Effective mass along ∇x from the ground state's density, in a rectangular lattice with plane group pm

In the infinite continuum, H = −∇² + (∇²√ρ)/√ρ has ground state √ρ, where

ρ = 1 + 0.2 C₁ − 0.15 C₂ − 0.4 C₃
C₁ = cos x
C₂ = cos y
C₃ = cos x sin y

The coordinates are the phases of the reciprocal basis vectors, in which ∇² = ∂x² + 2∂y². For small k along ∇x the lowest band is φ|k|². Bound φ = m/m*, which is also a mean-field condensate's superfluid fraction at this density.

Bounds are rounded outwards (lower ones down, upper ones up). Percentages come from the printed numbers.

For periodic u, the state √ρ exp(iκ(x + u)) has energy κ²J, where J = ⟨ρ|∇(x + u)|²⟩ is a mean over the cell. The best u is exact to order κ², so φ = min J. Subdividing the cell proves 0.37 ≤ ρ ≤ 1.63, so φ ≥ 0.37. By Cauchy–Schwarz, any conserved current also gives a lower bound. A uniform one gives φ ≥ 1/⟨1/ρ⟩ ≥ 0.91, and straight streamlines (Leggett) the mean of each line's harmonic mean, φ ≥ 0.93. At fixed x, ρ averages to 1 + 0.2 cos x, so the best u(x) gives the harmonic mean of that, φ ≤ 0.980.

Any u has a residual r = ∇·ρ∇(x + u), and correcting it would lower J by exactly ⟨r (−∇·ρ∇)⁻¹ r⟩. Replacing ρ there by its extremes puts the minimum between J − R/0.37 and J − R/1.63, where R = ⟨r (−∇²)⁻¹ r⟩. These seven waves are needed, with −∇²f = tf:

wave | t | mean square
f₁ = sin x | 1 | 1/2
f₂ = sin x sin y | 3 | 1/4
f₃ = sin x cos y | 3 | 1/4
f₄ = sin 2x | 4 | 1/2
f₅ = sin 2x sin y | 6 | 1/4
f₆ = sin x sin 2y | 9 | 1/4
f₇ = sin 2x cos 2y | 12 | 1/4

∇x·∇C₁ = −f₁, ∇x·∇C₂ = 0 and ∇x·∇C₃ = −f₂. So u = 0 has r = −0.2 f₁ + 0.4 f₂ and R = 0.2²×(1/2)/1 + 0.4²×(1/4)/3 ≈ 0.03333, giving 0.909 ≤ φ ≤ 0.980, which gains nothing from below. Next vary u in f₁ and f₂.

−∇·(C₁∇f₁) = f₄
−∇·(C₂∇f₁) = f₃
−∇·(C₃∇f₁) = f₅
−∇·(C₁∇f₂) = 2 f₅
−∇·(C₂∇f₂) = (5/2) f₆
−∇·(C₃∇f₂) = (1/2) f₄ − (3/2) f₇

With coefficients c₁ and c₂, J = 1 + 0.2 c₁ − 0.2 c₂ + 0.5 c₁² + 0.75 c₂². Near its minimum, u = −0.2 f₁ + 0.13 f₂ has J ≈ 0.96668 and
r = 0.01 f₂ − 0.03 f₃ + 0.066 f₄ − 0.132 f₅ + 0.04875 f₆ − 0.078 f₇.
Then R ≈ 0.00155 (its largest parts being 47% from f₅, 35% from f₄ and 8.2% from f₇), so 0.9624 ≤ φ ≤ 0.9658. The best u has the symmetry of ∇x·∇ρ, and all such waves up to a cutoff give:

symmetrized waves in u | J ≤ | φ ≥ | φ ≤ | width/(1 − φ) | time
3 with t ≤ 3 | 0.9666 | 0.9625 | 0.9657 | 9.1% | 1 ms
9 with t ≤ 9 | 0.96511 | 0.96454 | 0.96499 | 1.3% | 0.9 ms
20 with t ≤ 19 | 0.964863 | 0.964836 | 0.964857 | 0.060% | 1 ms
44 with t ≤ 43 | 0.96485019 | 0.96484983 | 0.96485011 | 0.00080% | 1 ms

So 1.03643041 ≤ m*/m ≤ 1.03643072. Second order in ρ − 1 gives 1 − 0.03333, which is provably too high, by about 5.2% of 1 − φ. Along ∇y, φ lies in [0.9598, 0.9599], so that direction is heavier.

Changing the modulation gives:

ρ | second order | certified φ
1 + 0.1 C₁ − 0.075 C₂ − 0.2 C₃ | 0.9917 | [0.9915, 0.9916]
1 − 0.15 C₂ − 0.4 C₃ | 0.9867 | [0.9863, 0.9864]
1 + 0.2 C₁ − 0.4 C₃ | 0.9667 | [0.9650, 0.9651]
1 + 0.2 C₁ − 0.15 C₂ | 0.9800 | [0.9797, 0.9798]